Li²⁺ in a spherical cavity with a screening cloud: local-energy bounds

In atomic units, H = −½∇² − 3/r + 3 − r² acts in the 3D continuum region r < 1, with ψ = 0 at r = 1. The terms after the first two are the potential of a uniform cloud of charge −2 that fills the ball. Bound E, the second level with ℓ = 1, from both sides. Levels are counted within that sector.

Bounds, including intermediate ones, are rounded outwards (lower ones down, upper ones up). Gaps and shortfalls come from the printed numbers.

The terms 3 − r² are at least 2. Removing the wall at r = 1 lowers every level, to the Coulomb level n = 1 + 2 = 3, so E ≥ −3²/(2·3²) + 2 = 1.500. A share 0.19 of the kinetic energy holds −3/r above its level n = 2, −1.125/0.19. The other 0.81 sees the empty cavity, whose second level exceeds 29.83, so E ≥ 0.81·29.83 − 1.125/0.19 + 2 ≥ 20.24. The tangent 3/r ≤ (5/8)/r² + 18/5 turns the empty cavity's Bessel order 3/2 into 1. That function's second positive zero exceeds 7.015, so E ≥ 7.015²/2 − 18/5 + 2 ≥ 23.00.

Put r = x and write the radial function as r f(x). On 0 < x < 1,
  Hf = [−x f″ − 4f′ − (6 − 6x + 2x³)f]/(2x).
The boundary condition is f(1) = 0. Any such f with one simple node and a bounded local energy e = Hf/f is the second eigenfunction of H − e, with eigenvalue 0, so E lies between the extremes of e. The node is put at x = 5/9. For e to stay finite, f needs f′(0) = −(3/2)f(0) (the cusp), f″(1) = −4f′(1) and f″(5/9) = −(36/5)f′(5/9).

Degree 5 allows:
  f = (1 − x)(5 − 9x)(830 + 1079x − 2908x² + 1239x³) = 4150 − 6225x − 22176x² + 56618x³ − 43518x⁴ + 11151x⁵,
  f′ = −6225 − 44352x + 169854x² − 174072x³ + 55755x⁴,
  f″ = −44352 + 339708x − 522216x² + 223020x³,
  2x·Hf = 284010x − 923418x² + 737440x³ + 167226x⁴ − 283662x⁵ − 46330x⁶ + 87036x⁷ − 22302x⁸,
  e = (28401 − 12819x − 13271x² + 2638x³ + 2908x⁴ − 1239x⁵)/(830 + 1079x − 2908x² + 1239x³).
Expand both polynomials in x^j(1 − x)^(5 − j):
j | numerator | denominator | ratio
0 | 28401 | 830 | 34.2
1 | 129186 | 5229 | 24.7
2 | 219463 | 9708 | 22.6
3 | 169921 | 7289 | 23.3
4 | 59100 | 2220 | 26.6
5 | 6618 | 240 | 27.6
The denominators are positive, so f has no other zero and e is a weighted mean of the ratios. Rows 2 and 0, rounded outwards, prove 22.6 ≤ E ≤ 34.3.

Degree 7 does better:
  f = (1 − x)(5 − 9x)(210 + 273x − 346x² − 736x³ + 960x⁴ − 297x⁵) = 1050 − 1575x − 3662x² + 3621x³ + 11990x⁴ − 21549x⁵ + 12798x⁶ − 2673x⁷,
  f′ = −1575 − 7324x + 10863x² + 47960x³ − 107745x⁴ + 76788x⁵ − 18711x⁶,
  f″ = −7324 + 21726x + 143880x² − 430980x³ + 383940x⁴ − 112266x⁵,
  2x·Hf = 52370x − 52656x² − 381518x³ + 814896x⁴ − 482534x⁵ − 26214x⁶ + 68846x⁷ + 27060x⁸ − 25596x⁹ + 5346x¹⁰,
  e = (5237 + 9398x − 21264x² + 5034x³ + 4117x⁴ − 155x⁵ − 960x⁶ + 297x⁷)/(210 + 273x − 346x² − 736x³ + 960x⁴ − 297x⁵).
Expand both polynomials in x^j(1 − x)^(7 − j):
j | numerator | denominator | ratio
0 | 5237 | 210 | 24.94
1 | 46057 | 1743 | 26.42
2 | 145101 | 5702 | 25.45
3 | 222979 | 8979 | 24.83
4 | 182868 | 7366 | 24.83
5 | 80707 | 3212 | 25.13
6 | 17944 | 720 | 24.92
7 | 1704 | 64 | 26.63
Rows 4 and 7, rounded outwards, prove 24.82 ≤ E ≤ 26.63.

The next level in the sector is Δ ≈ 28.7 higher. Polynomials that share a numerical solution's node, near x = 0.5566, are fitted to flatten e about its energy. Checked exactly, they give:
degree | lower | upper | gap/Δ | seconds
7 | 25.06 | 25.55 | 0.017 | 0.01
9 | 25.290 | 25.308 | 6.3e-4 | 0.02
11 | 25.29952 | 25.29984 | 1.1e-5 | 0.03
13 | 25.2996791 | 25.2996834 | 1.5e-7 | 0.04

At E ≈ 25.30 the eigenfunction's series begins 1 − 1.5x − 3.56x² + 4.90x³ + 4.55x⁴ − 6.07x⁵, and f/1050 begins 1 − 1.5x − 3.49x² + 3.45x³ + 11.4x⁴ − 20.5x⁵. The printed f of degree 7 has ⟨r⟩ ≈ 0.5355, against 0.5350 for the eigenfunction (both uncertified). Its bounds are 0.063 Δ apart, while its mean energy is only 6.7e-6 Δ above E (from unrounded values). With the node held at 5/9, the fit of degree 13 gives only 25.14 ≤ E ≤ 25.44, a gap of 0.010 Δ. The comparison bounds fall short of the best upper bound by 0.83 Δ (free atom), 0.18 Δ (shared kinetic energy) and 0.080 Δ (inverse-square tangent).

Local-energy bounds on the lowest level at four values of ℓ:
ℓ | lower | upper
0 | −0.999 | −0.998
1 | 6.991 | 6.992
2 | 14.213 | 14.214
3 | 22.356 | 22.357
So E lies above the lowest levels of ℓ = 0, 1, 2 and 3.